Relaxation rate of a birth–death process with pairwise autocatalysis

A count n = 0, 1, 2, … rises by one at rate b(n) = 4 + 3n + 0.1n(n − 1) (inflow + division + pairwise autocatalysis) and falls by one at rate d(n) = 0.5n + n(n − 1) (decay + pairwise competition). Bound the generator's gap Δ, with no cut-off on n.

Bounds are rounded outwards (lower ones down, upper ones up), and the constant B in Hardy's inequality is rounded up. Percentages come from the printed bounds.

For any observable f, the differences f(n+1) − f(n) decay under a tridiagonal matrix whose row n is −d(n), a(n) = b(n) + d(n+1), −b(n+1). Constants drop out, so its lowest level is Δ. A positive trial vector with successive ratios v(n) gives Chen's Barta-type bound Δ ≥ inf κ(n), κ = a(n) − d(n)/v(n−1) − b(n+1)v(n).
With v = 1, κ = 1.8n − 2.5, and runs −2.5, −0.7, 1.1, 2.9, 4.7, 6.5, …. Its least value is at n = 0, and gives no bound.

From π(n+1)/π(n) = b(n)/d(n+1), the equilibrium π runs 0.0083, 0.066, 0.155, 0.210, 0.204, 0.156, 0.099, 0.055, 0.027, 0.012, 0.0047, …, with median 4. Hardy's inequality gives Δ ≥ 1/(4B), where B is the largest product of a tail's probability and the resistance Σ1/(πb) between it and the median. From the unrounded π, the largest on each side are 0.00829 × 33.3 for n ≤ 0 and 0.200 × 0.589 for n ≥ 6. So Δ ≥ 1/(4 × 0.277) ≥ 0.902.

To force κ ≥ x, take p(n) = b(n+1)v(n) from the pivots p(n) = a(n) − x − b(n)d(n)/p(n−1):
n | b | d | a | p at x = 3.12, rounded down | at 3.13, up
0 | 4 | 0 | 4.5 | 1.38 | 1.37
1 | 7 | 0.5 | 10 | 4.343 | 4.316
2 | 10.2 | 3 | 17.7 | 7.534 | 7.481
3 | 13.6 | 7.5 | 27.6 | 10.94 | 10.84
4 | 17.2 | 14 | 39.7 | 14.56 | 14.36
5 | 21 | 22.5 | 54 | 18.42 | 17.97
6 | 25 | 33 | 70.5 | 22.59 | 21.47
7 | 29.2 | 45.5 | 89.2 | 27.26 | 24.19
8 | 33.6 | 60 | 110.1 | 33.02 | 23.63
9 | 38.2 | 76.5 | 133.2 | 41.57 | 6.401
10 | 43 | 95 | 158.5 | 57.11 | −482.8
11 | 48 | 115.5 | 186 | – | –
As p(10) ≥ b(11), continue with v = 1. Then κ(11 + j) − 3.12 ≥ 1.8j + 14.18 ≥ 0, so Δ ≥ 3.12. The pivot −482.8 shows that a finite block has a level at or below 3.13, so Δ ≤ 3.13.

The same two tests, with x optimized:
pivots kept | tail v | Δ ≥ | Δ ≤ | width over the best upper bound | seconds
2 | 1 | none | 3.93 | – | 0.03
4 | 1 | 1.68 | 3.49 | 58% | 0.03
6 | 1 | 2.88 | 3.27 | 12% | 0.03
9 | 1 | 3.1143 | 3.140 | 0.82% | 0.03
11 | 1 | 3.12222 | 3.1256 | 0.11% | 0.03
13 | 1 | 3.12299 | 3.12335 | 0.012% | 0.03
15 | 1 | 3.12306 | 3.12310 | 0.0013% | 0.04

So 3.12306 ≤ Δ ≤ 3.12310, a width of 0.0013% of the upper bound. Hardy reaches 29% of that bound. The test function n has ⟨b⟩/Var n ≈ 17.5/3.64, about 1.54 times that bound (uncertified).